An electron and a repulsive charge in a hard sphere with an electric field and a magnetic field

In atomic units and without spin, H = ½(p + A)² + 1/r + 2z, with A = (−y, x, 0), in the continuum ball r < 2, with ψ = 0 at its wall. Enclose E, the lowest level with L_z = 0. Levels are counted within that sector.

Bounds are rounded outwards (lower ones and floors down, upper ones up). Gaps come from the printed numbers.

Split off U = 2z + 0.5(x² + y²), which is at least −4 in the ball. The rest, including L_z, separates, and local energies bound its first levels:
level | orbital | at least | with U = −4
1 | 1s | 2.363 | −1.637
2 | 2p | 3.430 | −0.570
3 | 3d | 4.961 | 0.961
4 | 2s | 6.433 | 2.433
5 | 4f | 6.858 | 2.858
6 | 3p | 8.619 | 4.619

Try f = (2 − r)Y(0, 0), where Y(ℓ, m) are normalized spherical harmonics with Condon–Shortley signs.
  zY(0, 0) = r[(√3/3)Y(1, 0)], and ⟨r⟩ = 1.
  (x² + y²)Y(0, 0) = r²[(2/3)Y(0, 0) − (2√5/15)Y(2, 0)], and ⟨r²⟩ = 8/7.
With ⟨½p²⟩ = 5/4 and ⟨1/r⟩ = 5/4, E ≤ 1.25 + 1.25 + 8/21 ≤ 2.881, and the variance is 3.270. Temple's bound E ≥ ⟨H⟩ − variance/(ρ − ⟨H⟩) needs a floor ρ under level 2 but above ⟨H⟩, and −0.570 is too low.

To raise it, replace U by sU − 4(1 − s), so that every level rises with s. A floor ρ for one level then stays valid at larger s. There, each negative root of (H − ρ)v = μ(H − ρ)²v in a basis gives a floor ρ + 1/μ for one of the levels below (Lehmann). With 105 polynomials, and each s chosen beforehand from their Ritz values:
s | floor used | new floors, from level 1 | seconds, given the matrices
0.35 | 4.619 for level 6 | −0.282, 0.986, 2.514, 3.924, 4.429 | 0.006
0.45 | 4.429 for level 5 | 0.043, 1.437, 2.958, 4.328 | 0.004
0.7 | 4.328 for level 4 | 0.776, 2.537, 4.071 | 0.005
1 | 4.071 for level 3 | 1.557, 3.766 | 0.005
With ρ = 3.766 as the floor for level 2, the single function f gives E ≥ 2.8810 − 3.270/0.885 ≥ −0.9. Four orthogonal functions, each normalized, do better:
function | row of H | row of H² | coefficient
(2 − r)Y(0, 0) | 2.881, −0.409, 1.234, −0.206 | 11.569, −6.629, 7.844, −0.137 | 5
(2 − r)(r − 1)Y(0, 0) | −0.409, 7.444, 0.816, −0.218 | −6.629, 80.490, 8.832, −1.296 | 1
r(2 − r)Y(1, 0) | 1.234, 0.816, 3.833, 1.333 | 7.844, 8.832, 20.694, 12.388 | −3
r²(2 − r)Y(2, 0) | −0.206, −0.218, 1.333, 5.735 | −0.137, −1.296, 12.388, 45.631 | 1
That mixture has ⟨H⟩ ≈ 63.201/36 ≈ 1.756, ⟨H²⟩ ≈ 168.7/36 ≈ 4.686 and variance 1.60, so 0.95 ≤ E ≤ 1.76.

Lehmann's lower bound is Temple's for the best mixture. Here it and Ritz's upper bound use polynomials in r, x, y and z that vanish at the wall, and Δ ≈ 2.21 is the distance to level 2.
degree | functions | Lehmann from 3.766 | Ritz | gap/Δ | seconds, given the matrices
1 | 1 | −0.9 | 2.9 | 1.7 | 0.004
2 | 3 | 0.94 | 1.92 | 0.44 | 0.004
3 | 6 | 1.48 | 1.66 | 0.081 | 0.004
4 | 10 | 1.548 | 1.574 | 0.012 | 0.004
5 | 15 | 1.5558 | 1.5590 | 0.0014 | 0.003
7 | 28 | 1.557026 | 1.557082 | 2.5e-5 | 0.004
9 | 45 | 1.5570679 | 1.5570691 | 5.4e-7 | 0.005
The first floor, −0.570, is below E itself.

The best function has ⟨z⟩ ≈ −0.908 (f has 0) and ⟨x² + y²⟩ ≈ 0.563 (f has 0.762), and its largest weights are 0.5056 on Y(0, 0), 0.3940 on Y(1, 0), 0.0888 on Y(2, 0), 0.0107 on Y(3, 0) and 8.4e-4 on Y(4, 0) (uncertified).

Scaling the applied fields:
factor | steps in s | level 2's floor before | after | lower | upper
0.1 | 1 | 3.030 | 3.437 | 2.35191 | 2.35192
0.3 | 1 | 2.230 | 3.488 | 2.26337 | 2.26338
0.7 | 3 | 0.630 | 3.655 | 1.90886 | 1.90887
1 | 4 | −0.570 | 3.766 | 1.55706 | 1.55707
1.3 | 6 | −1.770 | 3.835 | 1.16310 | 1.16311